Order of two Bloch levels at k = (1/2, 1/2, 0) in a base-centred orthorhombic lattice with space group Cmcm

A particle in the infinite continuum has H = −∇² + V, with

V = −C₁ + C₂
C₁ = cos x cos y
C₂ = cos x sin y sin z

The coordinates are the phases bᵢ·r of the conventional cell's reciprocal basis, so ∇² = ∂x² + 1.5∂y² + 2∂z², with energies in units of ħ²b₁²/2m. Reciprocal vectors G = (h, j, l) have integer entries with h + j even, and |G|² = h² + 1.5j² + 2l².

At Bloch vector k = (1/2, 1/2, 0), sector A is even under (x, y, z) → (x, y, −z + π), and odd under (−x, −y, −z). Sector B is even under (−x, −y, −z) and (x, y, −z + π). Bound their lowest levels, E_A and E_B, and Δ = E_B − E_A.

Bounds are rounded outwards (lower ones down, upper ones up). Percentages, and bounds on Δ for this V, come from the printed numbers.

Term by term V ≥ −(1×1 + 1×1) = −2, and subdividing the cell proves V ≥ v = −1.42.

Sector A has symmetrized waves of kinetic energy 0.625, 2.625, 2.625, …, of which twelve are needed.

function | kinetic energy t | mean square
f₁ = sin(x/2 + y/2) | 0.625 | 1/2
f₂ = sin(3x/2 − y/2) | 2.625 | 1/2
f₃ = cos(x/2 + y/2) sin z | 2.625 | 1/4
f₄ = sin(x/2 − 3y/2) | 3.625 | 1/2
f₅ = cos(3x/2 − y/2) sin z | 4.625 | 1/4
f₆ = sin(3x/2 + 3y/2) | 5.625 | 1/2
f₇ = cos(x/2 − 3y/2) sin z | 5.625 | 1/4
f₈ = sin(5x/2 + y/2) | 6.625 | 1/2
f₉ = cos(3x/2 + 3y/2) sin z | 7.625 | 1/4
f₁₀ = cos(5x/2 + y/2) sin z | 8.625 | 1/4
f₁₁ = sin(5x/2 − 3y/2) | 9.625 | 1/2
f₁₂ = cos(5x/2 − 3y/2) sin z | 11.625 | 1/4

C₁f₁ = −(1/4) f₁ + (1/4) f₂ − (1/4) f₄ + (1/4) f₆
C₂f₁ = (1/4) f₃ + (1/4) f₅ − (1/4) f₇ − (1/4) f₉
Vf₁ = 0.25 f₁ − 0.25 f₂ + 0.25 f₃ + 0.25 f₄ + 0.25 f₅ − 0.25 f₆ − 0.25 f₇ − 0.25 f₉
C₁f₂ = (1/4) f₁ + (1/4) f₄ + (1/4) f₈ + (1/4) f₁₁
C₂f₂ = −(1/4) f₃ + (1/4) f₇ − (1/4) f₁₀ + (1/4) f₁₂
Vf₂ = −0.25 f₁ − 0.25 f₃ − 0.25 f₄ + 0.25 f₇ − 0.25 f₈ − 0.25 f₁₀ − 0.25 f₁₁ + 0.25 f₁₂

So f₁ has energy θ = 0.625 + 0.25 = 0.875, and squared couplings (after normalization) w₂ = 0.25² = 0.0625, w₃ = 0.25²/2 = 0.03125, w₄ = 0.25² = 0.0625, w₅ = 0.25²/2 = 0.03125, w₆ = 0.25² = 0.0625, w₇ = 0.25²/2 = 0.03125 and w₉ = 0.25²/2 = 0.03125. Orthogonal to f₁ and f₂, H ≥ t + v ≥ 2.625 − 1.42 = 1.205. So E = 0.713 is a lower bound if the Schur complement of H − E on f₁ and f₂ is nonnegative. Each other function lowers that by at most the product of its couplings over t + v − E, which leaves 1/2 × [[a, b], [b, c]], with
a = 0.162 − 0.03125/0.492 − 0.0625/1.492 − 0.03125/2.492 − 0.09375/3.492 − 0.03125/5.492 ≥ 0.0115
c = 1.912 − 0.03125/0.492 − 0.0625/1.492 − 0.03125/3.492 − 0.0625/4.492 − 0.03125/6.492 − 0.0625/7.492 − 0.03125/9.492 ≥ 1.7672
|b| = |−0.25 + 0.03125/0.492 + 0.0625/1.492 + 0.03125/3.492| ≤ 0.1357
As a > 0 and ac ≥ b², E_A ≥ 0.713. From above, f₁ + u f₂ has energy (0.875 − 0.5 u + 2.625 u²)/(1 + u²), and u = 0.14 gives E_A ≤ 0.840.

Sector B starts at t = 0.625, 2.625, 2.625, …, of which twelve are needed.

function | t | mean square
g₁ = cos(x/2 + y/2) | 0.625 | 1/2
g₂ = cos(3x/2 − y/2) | 2.625 | 1/2
g₃ = sin(x/2 + y/2) sin z | 2.625 | 1/4
g₄ = cos(x/2 − 3y/2) | 3.625 | 1/2
g₅ = sin(3x/2 − y/2) sin z | 4.625 | 1/4
g₆ = cos(3x/2 + 3y/2) | 5.625 | 1/2
g₇ = sin(x/2 − 3y/2) sin z | 5.625 | 1/4
g₈ = cos(5x/2 + y/2) | 6.625 | 1/2
g₉ = sin(3x/2 + 3y/2) sin z | 7.625 | 1/4
g₁₀ = sin(5x/2 + y/2) sin z | 8.625 | 1/4
g₁₁ = cos(5x/2 − 3y/2) | 9.625 | 1/2
g₁₂ = sin(5x/2 − 3y/2) sin z | 11.625 | 1/4

C₁g₁ = (1/4) g₁ + (1/4) g₂ + (1/4) g₄ + (1/4) g₆
C₂g₁ = (1/4) g₃ − (1/4) g₅ − (1/4) g₇ + (1/4) g₉
Vg₁ = −0.25 g₁ − 0.25 g₂ + 0.25 g₃ − 0.25 g₄ − 0.25 g₅ − 0.25 g₆ − 0.25 g₇ + 0.25 g₉
C₁g₂ = (1/4) g₁ + (1/4) g₄ + (1/4) g₈ + (1/4) g₁₁
C₂g₂ = (1/4) g₃ − (1/4) g₇ + (1/4) g₁₀ − (1/4) g₁₂
Vg₂ = −0.25 g₁ + 0.25 g₃ − 0.25 g₄ − 0.25 g₇ − 0.25 g₈ + 0.25 g₁₀ − 0.25 g₁₁ − 0.25 g₁₂

Here θ = 0.625 − 0.25 = 0.375, and w₂ = 0.25² = 0.0625, w₃ = 0.25²/2 = 0.03125, w₄ = 0.25² = 0.0625, w₅ = 0.25²/2 = 0.03125, w₆ = 0.25² = 0.0625, w₇ = 0.25²/2 = 0.03125 and w₉ = 0.25²/2 = 0.03125. Keeping g₁ and g₂, with E = 0.227 below 2.625 − 1.42:
a = 0.148 − 0.03125/0.978 − 0.0625/1.978 − 0.03125/2.978 − 0.09375/3.978 − 0.03125/5.978 ≥ 0.0451
c = 2.398 − 0.03125/0.978 − 0.0625/1.978 − 0.03125/3.978 − 0.0625/4.978 − 0.03125/6.978 − 0.0625/7.978 − 0.03125/9.978 ≥ 2.2985
|b| = |−0.25 − 0.03125/0.978 − 0.0625/1.978 − 0.03125/3.978| ≤ 0.3215
As a > 0 and ac ≥ b², E_B ≥ 0.227. From above, g₁ + u g₂ has energy (0.375 − 0.5 u + 2.625 u²)/(1 + u²), and u = 0.11 gives E_B ≤ 0.348.

So far −0.613 ≤ Δ ≤ −0.365, which already puts B lower. Now let P project on a sector's n functions of least kinetic energy, listed above or not. Ritz's upper bound ignores the rest. Schur's lower bound keeps the couplings to them, but lowers V to −1.42 among them. Aronszajn's lowers W = V + 1.42 ≥ 0 to WP(PWP)⁻¹PW, and also bounds the second level, which Temple's inequality needs.

sector | n | Ritz (upper) | Schur | Aronszajn | Temple | (upper − best lower)/splitting | time
A | 1 | 0.88 | 0.62 | 0.65 | −0.08 | 47% | 4 ms
A | 3 | 0.826 | 0.739 | 0.747 | 0.652 | 16% | 4 ms
A | 7 | 0.7762 | 0.7710 | 0.7711 | 0.7551 | 1.0% | 7 ms
A | 18 | 0.772067 | 0.771971 | 0.771972 | 0.771213 | 0.019% | 8 ms
A | 41 | 0.77198104 | 0.77198061 | 0.77198061 | 0.77197428 | 8.8×10⁻⁵% | 11 ms
B | 1 | 0.38 | 0.21 | 0.22 | −0.01 | 33% | 5 ms
B | 3 | 0.333 | 0.255 | 0.262 | 0.208 | 14% | 4 ms
B | 7 | 0.2873 | 0.2801 | 0.2802 | 0.2675 | 1.4% | 5 ms
B | 18 | 0.281418 | 0.281327 | 0.281328 | 0.280887 | 0.018% | 5 ms
B | 41 | 0.28133656 | 0.28133585 | 0.28133586 | 0.28132950 | 0.00014% | 9 ms

Hence −0.49064518 ≤ Δ ≤ −0.49064405, and B is lower. Among all the levels at this k (uncertified), E_A is band 2 and E_B is band 1.

First-order perturbation theory gives Δ = −0.5. Second order gives 0.875 − 0.09375/2 − 0.0625/3 − 0.03125/4 − 0.09375/5 − 0.03125/7 ≈ 0.77626 for A, which is provably too high, by about 0.87% of |Δ|. For B it gives 0.375 − 0.09375/2 − 0.0625/3 − 0.03125/4 − 0.09375/5 − 0.03125/7 ≈ 0.27626, which is provably too low, by about 1.0% of |Δ|.

With λV in place of V, second order predicts Δ ≈ −0.5 λ.

λ | predicted | certified Δ
−1 | 0.500 | [0.490, 0.491]
0.25 | −0.125 | [−0.125, −0.124]
0.5 | −0.250 | [−0.249, −0.248]
1 | −0.500 | [−0.491, −0.490]
2 | −1.00 | [−0.911, −0.910]
4 | −2.00 | [−1.17, −1.16]